The ground-state spin of Fe₈ as a butterfly with four outer sites

All 8 sites are Fe³⁺ (s = 5/2). H = Σ J Sᵢ·Sⱼ over 13 bonds (model values, cm⁻¹):
J = 120 on 1–3, 1–4, 2–3, 2–4
J = 35 on 3–5, 3–7, 4–6, 4–8
J = 20 on 1–2
J = 15 on 1–5, 1–6, 2–7, 2–8
Without diagonalizing, which total spin from 0 to 20 has the least energy E(S)? M is the total Sᶻ.

Bounds, including those in the coupled state's steps, are rounded outwards (lower ones down, upper ones up). Differences and the percentage come from the printed bounds.

Lieb–Mattis fails on the loop 1–2–3–1, with its 3 antiferromagnetic bonds. A best collinear state turns 3, 4 down and frustrates 1–2, 1–5, 1–6, 2–7, 2–8, for an energy −4375 + 2×500 = −3375 and |M| = 10.

S(A) sums the spins on the sites A, and a ⊗ b → c gives the sizes of two spins and of their sum. In a coupled state Sᵢ acts as gᵢS(A) (projection theorem), with g = 1 at first. Joining A to B adds the energy K times the product S(A)·S(B), where K = Σ J gᵢgⱼ over the bonds between them:
  Align S(1,2,5) to 15/2: g = 1/3, inner bonds 20×6.25 + 15×6.25 = 218.75.
  Align S(6,8) to 5: g = 1/2.
  S(1,2,5) with S₃, 15/2 ⊗ 5/2 → 5: product (30 − 63.75 − 8.75)/2 = −21.25, K = 2×120×(1/3) + 35×(1/3) = 275/3, energy −23375/12; g scales by (63.75 − 21.25)/30 = 17/12 and −5/12.
  S(1,2,3,5) with S(6,8), 5 ⊗ 5 → 10: product (110 − 30 − 30)/2 = 25, K = 2×15×(17/36)×(1/2) = 85/12, energy 2125/12; g scales by 1/2 and 1/2.
  S(1,2,3,5,6,8) with S₄, 10 ⊗ 5/2 → 15/2: product (63.75 − 110 − 8.75)/2 = −27.5, K = 2×120×(17/72) + 2×35×(1/4) = 445/6, energy −24475/12; g scales by (110 − 27.5)/63.75 = 22/17 and −5/17.
  S(1…6,8) with S₇, 15/2 ⊗ 5/2 → 10: product (110 − 63.75 − 8.75)/2 = 18.75, K = 15×(11/36) + 35×(−55/204) = −165/34, energy < −90.99.
So min E ≤ 218.75 − 23375/12 + 2125/12 − 24475/12 − 90.99 < −3682.6, with S = 10. A matrix-product state certifies E(10) ≤ −3841.6. Any sector with a lower bound above that is out.

Split H − (2965/9)M into solvable pieces, whose minima add up to a lower bound. M′ is a piece's own M:
  (50/9) S₃·S(5,7) − 25M′ is least at 5/2 ⊗ 5 → 7/2: (50/9)×(−23/2) − 25×(7/2) = −2725/18; likewise S₄·S(6,8)
  (65/9) S₃·S(1,5,7) − (130/3)M′ is least at 5/2 ⊗ 15/2 → 5: (65/9)×(−85/4) − (130/3)×5 = −13325/36; likewise S₃·S(2,5,7), S₄·S(1,6,8) and S₄·S(2,6,8)
  5 S(1,2,3)² − 25M′ is least at spin 3/2: 5×(15/4) − 25×(3/2) = −75/4; likewise S(1,2,4)²
  (15/2) S(1,3,5)² − (105/2)M′ is least at spin 5/2: (15/2)×(35/4) − (105/2)×(5/2) = −525/8; likewise S(1,4,6)², S(2,3,7)² and S(2,4,8)²
  (790/9) S(1,2)·S(3,4) − (790/9)M′ is least at 5 ⊗ 5 → 0: (790/9)×(−30) − (790/9)×0 = −7900/3
Bonds in several pieces get their full J: 2×10 = 20 on 1–2; 790/9 + 15 + 10 + 65/9 = 120 on 1–3; 15 + 2×65/9 + 50/9 = 35 on 3–5 (and bonds equivalent by symmetry). The pieces' fields total 790/9 + 2×105/2 + 2×130/3 + 2×25 = 2965/9 on 1, 2, 3, 4; 105/2 + 2×130/3 + 25 = 985/6 on 5, 6, 7, 8. The field missing on single spins costs at most 4×(2975/18)×(5/2) = 14875/9. Subtract the squares' s(s+1) terms, 1050. The sum is −2×2725/18 − 4×13325/36 − 2×75/4 − 4×525/8 − 7900/3 − 14875/9 − 1050 = −66775/9, so at M = S, E(S) ≥ −66775/9 + (2965/9)S. That reaches −3841.6 at S ≈ 10.86, and excludes S ≥ 11.

A moment bound minimizes ⟨H⟩ requiring only ⟨O†O⟩ ≥ 0 for spin polynomials O of a given degree (at degree 3, scalars and vectors on connected sites), and that S² acts as S(S+1) in the moments used. Optimality adds two facts about a sector's lowest state: ⟨[H, Sᵢ·Sⱼ×Sₖ]⟩ = 0, and ⟨[O, [H, O]]⟩ ≥ 0 for O = Σ c Sᵢ·Sⱼ. Certified bounds on E(S) (costs are for S = 10), with a dash where one wasn't run:
S | multiplets | degree 1 (10 moments, <0.1 s) ≥ | degree 2 (128, 0.2 s) ≥ | + optimality (128, 0.4 s) ≥ | + degree 3 (645, 2 s) ≥ | trial ≤
0 | 2666 | −4187.8 | −3592.1 | – | – | –
1 | 7700 | −4264.8 | −3611.9 | – | – | –
2 | 11,900 | −4318.7 | −3636.5 | – | – | –
3 | 14,875 | −4369.5 | −3663.1 | – | – | –
4 | 16,429 | −4418.1 | −3690.5 | – | – | –
5 | 16,576 | −4464.8 | −3717.9 | – | – | –
6 | 15,520 | −4509.8 | −3745.2 | – | – | –
7 | 13,600 | −4553.2 | −3771.9 | – | – | –
8 | 11,200 | −4595.1 | −3797.9 | – | – | –
9 | 8680 | −4635.5 | −3823.2 | −3822.6 | −3815.1 | −3814.5
10 | 6328 | −4674.6 | −3847.4 | −3846.2 | −3841.8 | −3841.6
11 | 4333 | −4712.4 | −3471.0 | −3469.5 | −3458.6 | −3457.9
The spins not listed are already excluded.

Degree 1 removes none; degree 2 removes S = 0 to 9. E(10) is enclosed to 0.2 cm⁻¹ (0.0052% of 3841.6). So the ground state has S = 10, as the collinear state suggests. The lowest level of another spin lies between −3815.1 + 3841.6 = 26.5 and −3814.5 + 3841.8 = 27.3 cm⁻¹ higher.

Uncertified mean ⟨Sᶻᵢ⟩ at M = S = 10 in the last relaxation (trial state in brackets): 2.04 (2.05) on {1,2}, −2.00 (−2.00) on {3,4}, 2.48 (2.48) on {5,6,7,8}. Over all sites they add up to M, apart from rounding.